Ising model on the close-packed bilayer, with J₁, J₁′, J₂ and J₄

The infinite close-packed bilayer consists of the integer points (x, y, z) with z = 0 or 1 and x − y ≡ z mod 3, with metric R² = x² + xy + y² + 2z². Each site has a spin σ = ±1, and H = Σ J σᵢσⱼ, counting each pair once, with couplings labelled by symmetry class.

class | R² | example | pairs per site
1 | 3 | (0,0,0) to (1,1,0), Δz = 0 | 3
1′ | 3 | (0,0,0) to (1,0,1), Δz = ±1 | 3/2
2 | 6 | (0,0,0) to (0,2,1) | 3/2
4 | 12 | (0,0,0) to (2,2,0) | 3

Bound the ground-state energy per site, E₀, for (J₁, J₁′, J₂, J₄) = (−4, 3, 3, 4), (−3, −1, −1, 2), (4, −3, −2, 1), (4, 1, 1, 1) and (−3, 1, −2, 3).

With spatial averages C = ⟨σᵢσⱼ⟩, the energy per site is E = 3J₁C₁ + (3/2)J₁′C₁′ + (3/2)J₂C₂ + 3J₄C₄. An inequality that holds in every state of a small cluster can be averaged over all the cluster's symmetry images. That makes it a linear constraint on these moments in any configuration, periodic or not. Below, a, b, c, … are the values on a cluster's sites, in order, and brackets give the classes of their pairs. Each step adds a constraint that the last optimum violates, and minimizes E again. The steps were picked from a wider search, with the final certificate known.

For (−4, 3, 3, 4), E = −12C₁ + (9/2)C₁′ + (9/2)C₂ + 12C₄. Term by term, E ≥ −33 at the moments (C₁, C₁′, C₂, C₄) = (1, −1, −1, −1).
On the straight row a (0,0,0), b (1,1,0), c (2,2,0) [ab, bc in class 1; ac in 4], ⟨(a−b+c)²⟩ = 3 − 4C₁ + 2C₄ ≥ 1, as the sum is odd, so L₁ = 1 − 2C₁ + C₄ ≥ 0. It was −2 at the last optimum; now linear programming gives E ≥ −21 at (0, −1, −1, −1).
On the right triangle a (0,0,0), b (2,2,0), c (0,2,1) [ac, bc in 2; ab in 4], (a+b+c)² ≥ 1 gives L₂ = 1 + 2C₂ + C₄ ≥ 0. It was −2; now E ≥ −33/2 at (0, −1, 0, −1).
On (0,0,0), (2,2,0), (−2,4,0) [all pairs in class 4], (a+b+c)² ≥ 1 gives L₃ = 1 + 3C₄ ≥ 0. It was −2; now E ≥ −14 at (1/3, −1, −1/3, −1/3).
On (0,0,0), (1,1,0), (1,0,1) [ab in 1; ac, bc in 1′], (a+b+c)² ≥ 1 gives L₄ = 1 + C₁ + 2C₁′ ≥ 0. It was −2/3; now E ≥ −25/2 at (1/3, −2/3, −1/3, −1/3).
The certificate is E + 25/2 = (57/8)L₁ + (9/4)L₂ + (7/8)L₃ + (9/4)L₄, in which no term is negative. From above, a search of periodic cells suggests σ = −1 only where x + y + 4z ≡ 0, 1, 2, 3 mod 8 (16-site cell). Per cell 16 of 48, 20 of 24, 16 of 24 and 32 of 48 pairs are antiparallel, which matches the optimum, so E₀ = −25/2.
Relative to the ordering energy (a uniformly random configuration’s energy minus this one’s), 25/2, the gap went 164%, 68%, 32%, 12%, 0, and dropping one constraint reopens it to 76% (L₁), 24% (L₂), 14% (L₃) or 12% (L₄). For general couplings the multipliers are (3J₁′ − 12J₁)/8 on L₁, 3J₂/4 on L₂, (4J₁ − J₁′ − 2J₂ + 8J₄)/8 on L₃ and 3J₁′/4 on L₄. Varying J₁′ alone, the proof holds for 0 ≤ J₁′ ≤ 10. Below 0 the structure is beaten by σ = −1 only where x − y ≡ 0, 1 mod 4 (8-site cell), with moments (1/3, −1/3, −1/3, −1/3). Above 10 it is beaten by σ = −1 only where z ≡ 0 mod 2 (2-site cell), with moments (1, −1, −1, 1).

For (−3, −1, −1, 2), E = −9C₁ − (3/2)C₁′ − (3/2)C₂ + 6C₄. With L₁ to L₄, E ≥ −8 at (1/3, 1, 1, −1/3).
On the sites of L₂, (a+b−c)² ≥ 1 gives L₅ = 1 − 2C₂ + C₄ ≥ 0. It was −4/3; now E ≥ −7 at (1/3, 1, 1/3, −1/3).
On the sites of L₄, (a+b−c)² ≥ 1 gives L₆ = 1 + C₁ − 2C₁′ ≥ 0. It was −2/3; now E ≥ −13/2 at (1/3, 2/3, 1/3, −1/3).
The certificate is E + 13/2 = (39/8)L₁ + (1/8)L₃ + (3/4)L₅ + (3/4)L₆. Take σ = −1 only where x + y ≡ 0, 1, 2, 3 mod 8 (16-site cell). Per cell 16 of 48, 4 of 24, 8 of 24 and 32 of 48 pairs are antiparallel, which matches the optimum, so E₀ = −13/2.
Relative to the ordering energy, 13/2, the gap went 23%, 7.7%, 0, and dropping one constraint reopens it to 100% (L₁), 3.8% (L₃), 15% (L₅) or 7.7% (L₆). The simpler choice of σ = +1 everywhere has moments (1, 1, 1, 1), so the certificate's nonzero term is L₃ = 4, and it lies (1/8)·4 = 1/2 above the lower bound.

For (4, −3, −2, 1), E = 12C₁ − (9/2)C₁′ − 3C₂ + 3C₄. With L₁ to L₆, E ≥ −14 at (−1, 0, 1/3, −1/3).
On (0,0,0), (1,1,0), (−1,2,0) [all pairs in class 1], (a+b+c)² ≥ 1 gives L₇ = 1 + 3C₁ ≥ 0. It was −2; now E ≥ −15/2 at (−1/3, 1/3, 1/3, −1/3).
On a (0,0,0), b (1,1,0), c (−1,2,0), d (1,0,1), e (0,2,1) [ab, ac, bc, de in 1; ad, bd, be, ce in 1′; ae, cd in 2], ⟨(a+b+c−d−e)²⟩ = 5 + 8C₁ − 8C₁′ − 4C₂ ≥ 1, so L₈ = 1 + 2C₁ − 2C₁′ − C₂ ≥ 0. It was −2/3; now E ≥ −6 at (−1/3, 0, 1/3, −1/3).
The certificate is E + 6 = (7/8)L₃ + (3/8)L₅ + (5/2)L₇ + (9/4)L₈. Take σ = −1 only where x + y ≡ 0, 1, 3, 6 mod 8 (16-site cell). Per cell 32 of 48, 12 of 24, 8 of 24 and 32 of 48 pairs are antiparallel, which matches the optimum, so E₀ = −6.
Relative to the ordering energy, 6, the gap went 133%, 25%, 0, and dropping one constraint reopens it to 29% (L₃), 8.3% (L₅), 47% (L₇) or 25% (L₈). As C₁′ = −(1/12)L₃ + (1/4)L₅ + (1/3)L₇ − (1/2)L₈, any configuration within ε of E₀ has −(2/9)ε ≤ C₁′ ≤ (2/3)ε.

For (4, 1, 1, 1), E = 12C₁ + (3/2)C₁′ + (3/2)C₂ + 3C₄. With L₁ to L₈, E ≥ −6 at (−1/3, −1/3, −1/3, −1/3).
On the sites of L₈, ⟨(a+b+c+d+e)²⟩ = 5 + 8C₁ + 8C₁′ + 4C₂ ≥ 1, so L₉ = 1 + 2C₁ + 2C₁′ + C₂ ≥ 0. It was −2/3; now E ≥ −11/2 at (−1/3, 0, −1/3, −1/3).
The certificate is E + 11/2 = (3/8)L₂ + (7/8)L₃ + (7/2)L₇ + (3/4)L₉. Take σ = −1 only where x + y + 4z ≡ 0, 1, 3, 6 mod 8 (16-site cell). Per cell 32 of 48, 12 of 24, 16 of 24 and 32 of 48 pairs are antiparallel, which matches the optimum, so E₀ = −11/2.
Relative to the ordering energy, 11/2, the gap went 9.1%, 0, and dropping one constraint reopens it to 9.1% (L₂), 32% (L₃), 32% (L₇) or 9.1% (L₉). For general couplings the multipliers are (6J₂ − 3J₁′)/8 on L₂, (J₁′ − 2J₂ + 8J₄)/8 on L₃, (2J₁ − J₁′)/2 on L₇ and 3J₁′/4 on L₉. Varying J₁′ alone, the proof holds for 0 ≤ J₁′ ≤ 2. Below 0 the structure is beaten by σ = −1 only where y ≡ 0, 1 mod 4 (8-site cell), with moments (−1/3, 1/3, −1/3, −1/3). Above 2 it is beaten by σ = −1 only where y + 2z ≡ 0, 1 mod 4 (8-site cell), with moments (−1/3, −1/3, 1/3, −1/3).

For (−3, 1, −2, 3), E = −9C₁ + (3/2)C₁′ − 3C₂ + 9C₄. With L₁ to L₉, E ≥ −8 at (1/3, −2/3, 1/3, −1/3).
On (0,0,0), (1,1,0), (0,2,1) [ab in 1; bc in 1′; ac in 2], (b+c−a)² ≥ 1 gives L₁₀ = 1 − C₁ + C₁′ − C₂ ≥ 0. It was −1/3; now E ≥ −15/2 at (1/3, −1/3, 1/3, −1/3).
On a (1,−2,0), b (2,−1,0), c (0,0,0), d (3,0,0), e (1,1,0), f (−1,2,0), g (1,0,1) [ab, ac, bc, bd, be, ce, cf, de, ef in 1; bg, cg, eg in 1′; ag, dg, fg in 2; ae, bf, cd in a further class 3, with R² = 9; ad, af, df in 4], ⟨(2a−b−c+d+e+f−2g)²⟩ = 13 − 10C₁ + 4C₁′ − 16C₂ + 10C₄ ≥ 1, so L₁₁ = 6 − 5C₁ + 2C₁′ − 8C₂ + 5C₄ ≥ 0. It was −2/3; now E ≥ −22/3 at (1/3, −4/9, 2/9, −1/3).
On (0,0,0), (3,0,0), (0,3,0) [all pairs in class 3], (a+b+c)² ≥ 1 gives 1 + 3C₃ ≥ 0. On a (1,−2,0), b (0,0,0), c (3,0,0), d (−1,2,0), e (1,0,1) [ab, bd in 1; be in 1′; ae, ce, de in 2; bc in 3; ac, ad, cd in 4], ⟨(a−b+c+d−e)²⟩ = 5 − 4C₁ + 2C₁′ − 6C₂ + 6C₄ − 2C₃ ≥ 1, so 2 − 2C₁ + C₁′ − 3C₂ + 3C₄ − C₃ ≥ 0. Adding these two with weights 1 and 3 cancels C₃ and leaves L₁₂ = 7 − 6C₁ + 3C₁′ − 9C₂ + 9C₄ ≥ 0. It was −4/3; now E ≥ −7 at (1/3, −2/3, 0, −1/3).
The certificate is E + 7 = (29/8)L₁ + (19/24)L₃ + (1/4)L₄ + (1/3)L₁₂. Take σ = −1 only where x − y + z ≡ 0, 1 mod 4 (8-site cell). Per cell 8 of 24, 10 of 12, 6 of 12 and 16 of 24 pairs are antiparallel, which matches the optimum, so E₀ = −7.
Relative to the ordering energy, 7, the gap went 14%, 7.1%, 4.8%, 0, and dropping one constraint reopens it to 64% (L₁), 14% (L₃) or 4.8% (L₁₂). Dropping just L₄ costs nothing. The simpler choice of σ = +1 everywhere has moments (1, 1, 1, 1), so the certificate's nonzero terms are L₃ = 4, L₄ = 4 and L₁₂ = 4, and it lies (19/24)·4 + (1/4)·4 + (1/3)·4 = 11/2 above the lower bound.

The searches whose results were kept took 0.7 s.